Delsarte–Yudin bounds for 200 particles on the sphere S² with the Riesz repulsion 1/r⁵

N = 200 classical particles lie on the unit sphere in ℝ³, and r is the chord between two. The energy E sums 1/r⁵ over all 19900 pairs, and E₀ is its minimum.

Bounds are rounded outwards (lower ones down, upper ones up). Gaps come from the printed bounds, and shares of the gap are rounded so that they add up.

With t = x·y = 1 − r²/2, a pair has f(t) = 1/(2 − 2t)^(5/2). The zonal polynomials of S² are P₁ = t, P₂ = (3t² − 1)/2, P₃ = (5t³ − 3t)/2, P₄ = (35t⁴ − 30t² + 3)/8, P₅ = (63t⁵ − 70t³ + 15t)/8, P₆ = (231t⁶ − 315t⁴ + 105t² − 5)/16, … By the addition theorem, each structure factor S_k = 1 + (1/100) Σ_pairs P_k(t) is a sum of squares. For h = Σ c_k P_k,
E = 20000 c₀ − 100 h(1) + Σ_pairs (f − h) + 100 Σ_(k≥1) c_k S_k,
so E₀ ≥ 20000 c₀ − 100 h(1) if h ≤ f and c₁, c₂, … ≥ 0.

Where should h touch f? The uniform moments are ⟨t^j⟩ = 0, 1/3, 0, 1/5, 0, 1/7, 0, 1/9, 0, … If S₁ to S_m vanished, a particle's 199 partners would have Σ t^j = 200⟨t^j⟩ − 1 = −1, 197/3, −1, 39, −1, 193/7, −1, 191/9, −1, … up to j = m. Rule m, the Gauss or Radau quadrature for these sums, puts w partners at each root t of a polynomial. As f's derivatives are nonnegative, its Hermite interpolant there is an h ≤ f. Each has c_k ≥ 0, and proves E₀ ≥ 100 Σ w f. The last column is the rule's own 1 + Σ w P_(m+1)(t), which no real configuration can make negative. The table skips some m, and its entries are calculated from the unrounded t and w.
m | polynomial | t (w) | f(t) | lower bound | S_(m+1)
1 | 199t + 1 | −0.005 (199) | 0.1746 | 3474 | −98
2 | (t + 1)(297t − 97) | −1 (49.75), 0.327 (149.25) | 0.03125, 0.4751 | 7245 | −109
3 | 294t² + 3t − 97 | −0.580 (99.49), 0.569 (99.51) | 0.05638, 1.452 | 15012 | −76
4 | (t + 1)(485t² − 188t − 97) | −1 (22.11), −0.294 (101.97), 0.681 (74.93) | 0.03125, 0.09288, 3.081 | 24101 | −81
5 | 955t³ + 15t² − 567t − 3 | −0.776 (55.26), −0.005 (88.42), 0.765 (55.32) | 0.04207, 0.1745, 6.630 | 38448 | −64
7 | 322t⁴ + 7t³ − 273t² − 3t + 27 | −0.862 (34.59), −0.344 (64.85), 0.333 (64.86), 0.851 (34.69) | 0.03737, 0.08447, 0.4858, 20.70 | 75626 | −56
16 | degree 9 | −1 (2.45), −0.911 (14.64), …, 0.559 (28.43), 0.803 (19.98), 0.951 (9.53) | 0.03125, 0.03499, …, 1.365, 10.26, 337.0 | 347523 | −38
25 | degree 13 | −0.985 (3.83), −0.922 (8.72), …, 0.752 (14.75), 0.879 (10.68), 0.964 (6.09) | 0.03184, 0.03452, …, 5.752, 34.94, 694.8 | 474899 | −4.4
26 | degree 14 | −1 (0.82), −0.970 (5.08), …, 0.752 (14.67), 0.880 (10.64), 0.964 (6.09) | 0.03125, 0.03246, …, 5.796, 35.07, 695.6 | 475080 | 19
At m = 27, the rule has a root outside (−1, 1). Rule 26 has S₂₈ = 25, S₂₉ = −20, S₃₀ = −2.4, S₃₁ = 0.28, S₃₂ = −2.2.

For an explicit h of degree 5, round the nodes to −0.8, −0.8, 0, 0, 0.8, 0.8 (doubled where h is tangent). Calculated unrounded and shown to 5 decimals, f's divided differences are
order 0: 0.04067, 0.04067, 0.17678, 0.17678, 9.88212, 9.88212
order 1: 0.05648, 0.17014, 0.44194, 12.13168, 123.52647
order 2: 0.14207, 0.33976, 14.61217, 139.24349
order 3: 0.24711, 8.92026, 155.78916
order 4: 5.42072, 91.79306
order 5: 53.98272
h = 0.04067 + 0.05648(t + 0.8) + 0.14207(t + 0.8)² + 0.24711(t + 0.8)²t + 5.42072(t + 0.8)²t² + 53.98272(t + 0.8)²t²(t − 0.8)
= 0.17678 + 0.44194t − 23.63245t² − 25.62868t³ + 48.60689t⁴ + 53.98272t⁵
= 2.02067 + 8.20018 P₁ + 12.0204 P₂ + 13.74085 P₃ + 11.11015 P₄ + 6.85495 P₅.
Here f − h = (t + 0.8)²t²(t − 0.8)² f⁽⁶⁾(ξ)/720 ≥ 0, h(1) = 53.9472 and E₀ ≥ 35018.

Rule 26 violates S₂₉ ≥ 0. Linear programs go further, with h ≤ f proved in interval arithmetic.
degree | k > 26 held at S_k ≈ 0 | nearest shells t (w) with w ≥ 0.01, uncertified | lower bound | next S_k ≤ −0.002 (k ≤ 62) | seconds
29 | 29 | 0.753 (14.64), 0.88 (10.64), 0.964 (6.09) | 475117 | S₃₀ = −19 | 0.3
30 | 29, 30 | 0.753 (14.59), 0.88 (10.62), 0.964 (6.08) | 475181 | S₃₁ = −20 | 0.3
31 | 29, 30, 31 | 0.754 (14.39), 0.88 (10.57), 0.964 (6.08) | 475415 | S₃₂ = −13 | 0.3
32 | 29, 30, 31, 32 | 0.755 (14.21), 0.88 (10.54), 0.964 (6.07) | 475535 | S₃₃ = −18 | 0.3
62 | 28, 29, 30, 31, 32, 33, 34, 35, 36, 37, 38, 39, 40, 41, 42, 43, 44, 45, 48, 49, 50, 51, 52, 55, 56, 57, 58, 59, 60, 61, 62 | 0.858 (5.77), 0.893 (5.73), 0.964 (5.92) | 479000 | – | 1.1

The best of 214 numerical descents has, numerically, the point group C1, 200 inequivalent sites and the Delaunay coordinations 5 (×12), 6 (×188), with t from −1 to 0.970. Its verified energy gives 479000 ≤ E₀ ≤ 488835. Relative to the upper bound, the gap is 99% at degree 1, 99% at 2, 97% at 3, 95% at 4, 92% at 5, 85% at 7, 29% at 16, 2.9% at 25, 2.8% at 26, 2.8% at 29, 2.8% at 30, 2.7% at 31, 2.7% at 32 and 2.0% at 62.

Of the remaining gap of 9835, Σ (f − h) supplies 55.9% (all shares are uncertified, and from unrounded values). Here the trial's pairs are assigned to the relaxed optimum's nearest shell in t, for the first 7 of 29:
r | partners, relaxed | partners, trial | share of gap
0.268 | 5.92 | 5.94 | 52.5%
0.462 | 5.73 | 5.93 | 2.7%
0.532 | 5.77 | 5.73 | 0.4%
0.697 | 10.9 | 10.84 | 0.3%
0.786 | 5.55 | 6.04 | under 0.1%
0.910 | 10.3 | 7.29 | under 0.1%
0.953 | 5.67 | 8.35 | under 0.1%
The S_k supply 44.1%, with 23.2% from those that the next table leaves out. Forbidding P_k at degree 62 adds the last column to the relative gap. A 0 means zero within the solvers' tolerance.
k | c_k | relaxed S_k | trial S_k | share of gap | loss
1 | 176 | 0 | 6.4×10⁻⁶ | under 0.1% | 98%
2 | 281 | 0 | 0.00047 | 0.1% | 97%
21 | 47.3 | 0 | 0.065 | 3.1% | 6.9%
22 | 28.9 | 0 | 0.11 | 3.3% | 4.3%
24 | 7.03 | 0 | 0.26 | 1.8% | 0.87%
25 | 2.07 | 0 | 3.0 | 6.4% | 0.17%
26 | 0 | 13 | 12 | 0% | 0
27 | 0 | 9.8 | 2.2 | 0% | 0
28 | 1.31 | 0 | 2.4 | 3.1% | 0.10%
29 | 3.27 | 0 | 0.92 | 3.1% | 0.44%

No slack term can exceed the gap, so a ground state has every r ≥ 0.14 (by interval bounds on the last f − h; the trial's least is 0.246).